Particular solutions in a convex quadrilateral

The vertices are A(0, 0), B(7, 3), C(5, 4) and D(2, 5), anticlockwise. Enclose the lowest eigenvalues of the continuum −∇² with hard walls.

Bounds are rounded outwards (lower ones down, upper ones up), and the relative error ε is rounded up.

In polar coordinates about a corner, with θ = 0 on the next side and continuous across the polygon, write [ν] = J_ν(1.28r) sin νθ. If ν is a multiple of 180°/angle, this vanishes on both adjacent sides. The sum u of the terms below solves −∇²u = 1.28²u exactly, and is fitted to be small on the walls. Every fit starts from an accurate finite-element estimate of the level.

corner | angle | terms | r, θ at (3, 3) | value there
A | 45° | 0.06[4] | 4.243, 21.8° | 0.024
B | 49.76° | −0.05[3.617] | 4.000, 26.6° | −0.020
C | 171.87° | 0.04[1.047] + 0.17[3.142] − 0.22[4.189] − 0.04[5.237] + 0.18[6.284] | 2.236, 45.0° | 0.042
D | 93.37° | 1.95[1.928] − 0.14[3.856] + 0.52[5.784] | 2.236, 48.4° | 0.949

side | u at its midpoint, corner by corner | proved bound on its size along the side
AB | −0.0289 + 0.0364 = 0.0075 | 0.015
BC | −0.0073 + 0.0122 = 0.0049 | 0.013
CD | 0.00427 − 0.00434 = −0.00007 | 0.0081
DA | 0.0068 − 0.0105 = −0.0037 | 0.0053

On the disc of radius 1.55 about (3, 3), the angular mean of u is 0.995 J₀(1.28r), whose square integrates to 0.995²π×1.55²(J₀² + J₁²), with J₀ = 0.233 and J₁ = 0.578 at the rim. So ‖u‖ ≥ 1.70. Then ε = (wall maximum)√area/‖u‖ ≤ 0.015√15/1.70 ≤ 0.035, and Moler–Payne puts a level between 1.28²/(1 ± ε), in [1.58, 1.70]. It is λ₁, since finite elements prove λ₂ ≥ 3.19. Longer sums, with the wavenumber refitted, give:

terms | relative error ε | lower | upper | time
16 | 0.012 | 1.614 | 1.654 | 0.2 s
24 | 0.00089 | 1.6326 | 1.6356 | 0.2 s
32 | 0.00016 | 1.63379 | 1.63433 | 0.3 s
40 | 3.7×10⁻⁵ | 1.63399 | 1.63413 | 0.3 s
48 | 2.5×10⁻⁶ | 1.6340555 | 1.6340637 | 0.4 s

With one corner left out and all 32 terms placed at the others, ε is 0.0066 without C (ν = 1.047), 0.00068 without D (ν = 1.928), 0.00034 without B (ν = 3.617) and 9.8×10⁻⁵ without A (ν = 4).

Higher levels are enclosed in the same way, and numbered by finite-element bounds on their neighbours.

level | the one before ≤ | the next ≥ | ε, 48 terms | enclosure
2 | 1.64 | 4.22 | 7.0×10⁻⁶ | 3.226524 to 3.226571
3 | 3.23 | 5.43 | 1.4×10⁻⁵ | 4.28053 to 4.28066
4 | 4.29 | 6.39 | 1.3×10⁻⁵ | 5.51839 to 5.51855